The vertical singlet–triplet gap of xanthine, by partitioning

Xanthine, C₅H₄N₄O₂, has the SMILES O=c1[nH]c(=O)c2[nH]cnc2[nH]1, whose order numbers its heavy atoms. It is held planar, with these (y, z) in Å: O1 (1.08, −3.17), C2 (0.62, −2.05), N3 (−0.76, −1.80), C4 (−1.46, −0.57), O5 (−2.68, −0.51), C6 (−0.53, 0.52), N7 (−0.71, 1.89), C8 (0.53, 2.45), N9 (1.51, 1.55), C10 (0.84, 0.36), N11 (1.40, −0.90). Hydrogens lie on the outer bisectors, with N–H = 1.01 Å and C–H = 1.09 Å. Ĥ is the Coulomb Hamiltonian of 8 of its 14 valence π electrons (70 electrons in all are frozen) in 8 orbitals: π₄² π₅² π₆² π₇² of Hartree–Fock (RHF) in 6-31G, and the 4 virtual π combinations closest to the STO-3G space. Its rounded integrals define a finite-basis problem, not the continuum one. Energies are in mEh, with totals counted from E(RHF) = −558.976 Eh. The Fock levels are π₄ −508 (24% on N11), π₅ −436 (49% on N3), π₆ −426 (40% on N9), π₇ −343 (33% on C6), π₈ 142 (24% on C4), π₉ 224 (49% on C2), π₁₀ 246 (33% on C8) and π₁₁ 373 (22% each on C4 and C6). Percentages are uncertified weights of orbitals on atoms and, below, of vectors in excitations i → a of the RHF determinant (only the largest are listed). The active orbitals are then relaxed to minimize the mean energy of the two states below (CASSCF), and keep their names.

Bound G = E(triplet) − E(singlet) between the lowest states of each spin in these orbitals (labels in Cs), from growing sets of perturbatively selected configurations. Bounds are rounded outwards. Widths are taken from the printed bounds; other table entries, intermediate steps and diagnostics use unrounded values.

As an exception, the bounds on G come from the printed bounds on the two energies. The Ritz bound U is rounded up.

Each set starts from the heaviest configuration in its spin's lowest state, as found by an untimed diagonalization. The kept configurations give a Ritz bound U, with residual r. Replacing Ĥ's block among the others by anything smaller gives a lower bound, as a small Schur complement. Two choices are a flat floor q, and a scaled diagonal U + κ(D − U), with D each configuration's mean energy. The best q and κ are found from that whole block, and proved by Cholesky factorizations. For small r, the scaled bound is usually about U − e₂/κ, where e₂ = Σr²/(D − U) is the second-order correction.

The singlet (1764 ¹A′ states) starts from RHF's occupations. Its largest second-order terms are 6.17 (π₆² → π₁₀²), 4.90 (π₇² → π₈²) and 2.03 (π₄² → π₉²). With a residual norm of 226.52 and q = 193, the flat bound is 97.17 − √(95.83² + 226.52²) ≈ −148.8.
kept | ms | U | ‖r‖ | q | flat bound | e₂ | κ | scaled bound | state that limits κ
1 | 2600 | 1.4 | 227 | 193 | −148.8 | 54.7 | 0.39 | −106.0 | 22% π₇ → π₁₀
6 | 2800 | −12.3 | 205 | 198 | −138.4 | 41.2 | 0.41 | −96.3 | 23% π₇ → π₁₀
29 | 3700 | −30.5 | 162 | 210 | −114.2 | 24.2 | 0.47 | −78.1 | 12% π₇ → π₁₀
108 | 2400 | −53.5 | 78.4 | 313 | −73.7 | 3.98 | 0.54 | −61.7 | 3.6% π₅ π₆ π₇ → π₈ π₉ π₁₀
312 | 2400 | −56.7 | 49.4 | 471 | −62.1 | 1.35 | 0.60 | −59.2 | 7.9% π₄ π₅ π₆ → π₈ π₉ π₁₀
794 | 3200 | −57.95 | 21.7 | 497 | −58.92 | 0.237 | 0.69 | −58.32 | 3.6% π₄ π₅ π₆ → π₈² π₁₀
With 312 kept, the scaled bound is 0.99 under the uncertified −58.212, and the flat one 3.9. Plain U − e₂ is no bound: with 1 kept it gives −53.3, above that −58.212.

The triplet (2352 ³A′ states) starts from π₇ → π₈. Left outside is a state that is 47% π₆ → π₈, too low for a useful κ. With a residual norm of 218.38 and q = 174, the flat bound is 175.42 − √(1.42² + 218.38²) ≈ −43.0.
kept | ms | U | ‖r‖ | q | flat bound | e₂ | κ | scaled bound | state that limits κ
1 | 7200 | 176.9 | 218 | 174 | −43.0 | – | – | – | 47% π₆ → π₈
8 | 11000 | 148.4 | 200 | 195 | −32.6 | 45.6 | 0.17 | 10.6 | 55% π₅ → π₈
33 | 13000 | 127.8 | 166 | 333 | 29.8 | 27.5 | 0.40 | 66.1 | 21% π₅ → π₁₀
137 | 7200 | 111.9 | 124 | 353 | 44.7 | 13.4 | 0.51 | 84.0 | 25% π₆ → π₉
399 | 4900 | 99.5 | 66.8 | 489 | 85.5 | 3.02 | 0.55 | 93.3 | 5.0% π₄ π₅ π₆ π₇ → π₈² π₉ π₁₀
1064 | 11000 | 96.50 | 31.5 | 565 | 94.01 | 0.546 | 0.67 | 95.62 | 4.1% π₄² π₅ π₆ → π₈² π₉ π₁₀
With 399 kept, the scaled bound is 2.6 under the uncertified 95.887, and the flat one 10. Plain U − e₂ is no bound: with 8 kept it gives 102.8, above that 95.887. Ignoring the signs outside the kept 399, as Gershgorin's discs do, would cut κ from 0.55 to −1.11.

Row by row, with the better lower bound, G lies in [−44.4, 282.9], [22.9, 244.7], [96.6, 205.9], [137.5, 173.6], [150.0, 158.7] and [153.57, 154.82]. The last is [4.178, 4.213] eV, with a width of 0.81% of the uncertified |G| = 154.1 mEh. In this space the singlet is lower, as row 2 is the first to show.